Casimir bounds for Ni₆Cr₅ as an 11-site fragment of the face-centred cubic lattice

Sites 1, 4, 5, 7, 8, 11 are Ni²⁺ (s = 1); sites 2, 3, 6, 9, 10 are Cr³⁺ (s = 3/2). H = Σ J Sᵢ·Sⱼ over 16 bonds (model values, cm⁻¹):
J = 16 on 1–2, 1–3, 2–5, 3–4, 3–5, 4–6, 6–8, 7–9, 7–10, 8–9, 9–11, 10–11
J = 10 on 2–3, 3–6, 6–9, 9–10
Bound E₀, the lowest of its 746,496 energies, by splitting H into solvable pieces.

Bounds are rounded outwards (lower ones down, upper ones up). Gaps, the slack and its shares come from the printed numbers.

If H is a sum of pieces, E₀ is at least the sum of their lowest eigenvalues. S(A) sums the spins on the sites A, so S(A)² = Σ s(s+1) + 2Σ Sᵢ·Sⱼ. Two such spins of sizes a and b, coupled to c (written a ⊗ b → c), have S(A)·S(B) = [c(c+1) − a(a+1) − b(b+1)]/2. Images are under the 8 symmetries generated by (7 11), (1 5) and (1 7)(2 10)(3 9)(4 8)(5 11).

Minimizing each bond, E₀ ≥ −12×16×1×(3/2 + 1) − 4×10×(3/2)×(3/2 + 1) = −630. That would need S₃·S(1,2,4,5,6) = −3×2.5 − 2×3.75 = −15, below its minimum −10.5.

A star is a site with some of its neighbours. A linear program shares the couplings among stars:
  5 S₃·S(1,2,4,5,6) ≥ −5×(3/2)×(6 + 1) = −52.5; likewise S₉·S(6,7,8,10,11)
  5 S₆·S(3,4,8,9) ≥ −5×(3/2)×(5 + 1) = −45
  5 S₂·S(1,3,5) ≥ −5×(3/2)×(7/2 + 1) = −33.75; likewise S₁₀·S(7,9,11)
  11 S₁·S(2,3) ≥ −11×1×(3 + 1) = −44; likewise S₅·S(2,3), S₇·S(9,10) and S₁₁·S(9,10)
  11 S₄·S(3,6) ≥ −11×1×(3 + 1) = −44; likewise S₈·S(6,9)
Pairs in several pieces get their full J: 11 + 5 = 16 on 1–2, 1–3, 3–4, 4–6; 2×5 = 10 on 2–3, 3–6 (and pairs equivalent by symmetry). So E₀ ≥ −2×52.5 − 45 − 2×33.75 − 4×44 − 2×44 = −481.5. No weights do better: ⟨Sᵢ·Sⱼ⟩ = −2.0625 on 1–2, 2–5, 7–10, 10–11; −1.9375 on 1–3, 3–5, 7–9, 9–11; −2.625 on 2–3, 9–10; −1.75 on 3–4, 8–9; −2.25 on 3–6, 4–6, 6–8, 6–9 obeys all such inequalities at this energy. But it makes S(1,2,3)² = 9.5 + 2×(−2.0625 − 1.9375 − 2.625) = −3.75, below its minimum 0.

Adding triangles:
  11 S₁·S(2,3) ≥ −11×1×(3 + 1) = −44; likewise S₅·S(2,3), S₇·S(9,10) and S₁₁·S(9,10)
  2.5 S(1,2,3)² ≥ 0; likewise S(2,3,5)², S(7,9,10)² and S(9,10,11)²
  5 S(3,4,6)² ≥ 0; likewise S(6,8,9)²
  6 S₄·S(3,6) ≥ −6×1×(3 + 1) = −24; likewise S₈·S(6,9)
Pairs in several pieces get their full J: 11 + 5 = 16 on 1–2, 1–3; 2×5 = 10 on 2–3; 10 + 6 = 16 on 3–4, 4–6 (and pairs equivalent by symmetry). Subtract the squares' s(s+1) terms, 20×2 + 40×3.75 = 190. So E₀ ≥ −4×44 − 2×24 − 190 = −414. Bicliques such as S(1,5)·S(2,3) gain nothing.

S(A)², S(B)² and S(A)·S(B) commute, so mixed pieces are solvable too, bonded or not:
  −0.4 S(3,4)·S(6,8,9) + 0.5 S(6,8,9)² is least at 5/2 ⊗ 1 → 7/2: −0.4×2.5 + 0.5×2 = 0 [2 images]
  2.1 S₆·S(3,4,8,9) + 0.4 S(3,4,8,9)² is least at 3/2 ⊗ 3 → 3/2: 2.1×(−6) + 0.4×12 = −7.8
  16 S₁·S(2,3) + 2.5 S(2,3)² is least at 1 ⊗ 3 → 2: 16×(−4) + 2.5×12 = −34 [4 images]
  12 S₄·S(3,6) + 3 S(3,6)² is least at 1 ⊗ 2 → 1: 12×(−3) + 3×6 = −18 [2 images]
  1.3 S₆·S(3,4) + 1.1 S(3,4)² is least at 3/2 ⊗ 1/2 → 1: 1.3×(−1.25) + 1.1×0.75 = −0.8 [2 images]
Pairs in several pieces get their full J: 2×5 = 10 on 2–3; 12 + 2.2 + 1 + 0.8 = 16 on 3–4; 6 + 2.1 + 1.3 + 1 − 0.4 = 10 on 3–6; 0.8 − 2×0.4 = 0 on 3–8, 3–9, 4–8; 12 + 2.1 + 1.3 + 1 − 0.4 = 16 on 4–6 (and pairs equivalent by symmetry). Subtract the squares' s(s+1) terms, 37×3.75 + 4×2 = 146.75. So E₀ ≥ −7.8 − 4×34 − 2×18 − 2×0.8 − 146.75 = −328.15.

Any state's mean energy bounds E₀ from above. A collinear state with 2, 3, 6, 9, 10 down frustrates 2–3, 3–6, 6–9, 9–10 and gives −12×24 + 4×22.5 = −198. In a coupled state Sᵢ acts as gᵢS(A) (projection theorem), with g = 1 at first. Joining A to B adds the energy K times the product S(A)·S(B), where K = Σ J gᵢgⱼ over the bonds between them:
  Align S(1,5) to 2: g = 1/2.
  Align S(7,11) to 2: g = 1/2.
  S(1,5) with S₂, 2 ⊗ 3/2 → 1/2: product (0.75 − 6 − 3.75)/2 = −4.5, K = 2×16×(1/2) = 16, energy −72; g scales by (6 − 4.5)/0.75 = 2 and −1.
  S(1,2,5) with S₃, 1/2 ⊗ 3/2 → 1: product (2 − 0.75 − 3.75)/2 = −1.25, K = 2×16 + 10×(−1) = 22, energy −27.5; g scales by (0.75 − 1.25)/2 = −1/4 and 5/4.
  S(1,2,3,5) with S₄, 1 ⊗ 1 → 1: product (2 − 2 − 2)/2 = −1, K = 16×(5/4) = 20, energy −20; g scales by 1/2 and 1/2.
  S(1…5) with S₆, 1 ⊗ 3/2 → 1/2: product (0.75 − 2 − 3.75)/2 = −2.5, K = 10×(5/8) + 16×(1/2) = 14.25, energy −35.625; g scales by (2 − 2.5)/0.75 = −2/3 and 5/3.
  S(1…6) with S₈, 1/2 ⊗ 1 → 1/2: product (0.75 − 0.75 − 2)/2 = −1, K = 16×(5/3) = 80/3, energy −80/3; g scales by (0.75 − 1)/0.75 = −1/3 and 4/3.
  S(1…6,8) with S₉, 1/2 ⊗ 3/2 → 1: product (2 − 0.75 − 3.75)/2 = −1.25, K = 10×(−5/9) + 16×(4/3) = 142/9, energy −355/18; g scales by (0.75 − 1.25)/2 = −1/4 and 5/4.
  S(1…6,8,9) with S₁₀, 1 ⊗ 3/2 → 5/2: product (8.75 − 2 − 3.75)/2 = 1.5, K = 10×(5/4) = 12.5, energy 18.75; g scales by (2 + 1.5)/8.75 = 2/5 and 3/5.
  S(1…6,8,9,10) with S(7,11), 5/2 ⊗ 2 → 1/2: product (0.75 − 8.75 − 6)/2 = −7, K = 2×16×(1/2)×(1/2) + 2×16×(1/2)×(3/5) = 17.6, energy −123.2.
So E₀ ≤ −72 − 27.5 − 20 − 35.625 − 80/3 − 355/18 + 18.75 − 123.2 < −305.96, with S = 1/2.

method | certified E₀ | relative gap to −312.66
16 bonds | ≥ −630.00 | 101%
+ 77 stars | ≥ −481.50 | 54%
+ 6 triangles | ≥ −414.00 | 32%
+ 2 bicliques | ≥ −414.00 | 32%
11 pieces as above | ≥ −328.15 | 5.0%
best mixed pieces found on pairs, ≤ 6 connected sites, stars or bicliques (0.2 s) | ≥ −327.96 | 4.9%
SDP, ⟨O†O⟩ ≥ 0 for O linear in the spins (21 moments, <0.1 s) | ≥ −401.75 | 28%
SDP, O quadratic (442 moments, 0.4 s) | ≥ −317.49 | 1.5%
collinear | ≤ −198.00 | 37%
coupled | ≤ −305.96 | 2.1%
matrix-product state (55 multiplets kept, S = 1/2, 0.9 s) | ≤ −312.66 | 0

Uncertified ⟨Sᵢ·Sⱼ⟩, averaged over images, in the matrix-product state (coupled state in brackets): −2.11 (−2.18) on 1–2, −1.75 (−1.50) on 1–3, 1.94 (1.56) on 2–3, −1.39 (−1.46) on 3–4, −0.75 (−0.43) on 3–6, −1.41 (−1.46) on 4–6. The last split's slack, −312.66 + 328.15 = 15.49, divides among its pieces by how far their means in that state (from unrounded correlations) exceed their minima:
piece | mean | minimum | share with images
12 S₄·S(3,6) + 3 S(3,6)² | −15.53 | −18 | 32%
−0.4 S(3,4)·S(6,8,9) + 0.5 S(6,8,9)² | 1.67 | 0 | 22%
16 S₁·S(2,3) + 2.5 S(2,3)² | −33.31 | −34 | 18%
1.3 S₆·S(3,4) + 1.1 S(3,4)² | 0.47 | −0.8 | 16%
2.1 S₆·S(3,4,8,9) + 0.4 S(3,4,8,9)² | −5.9 | −7.8 | 12%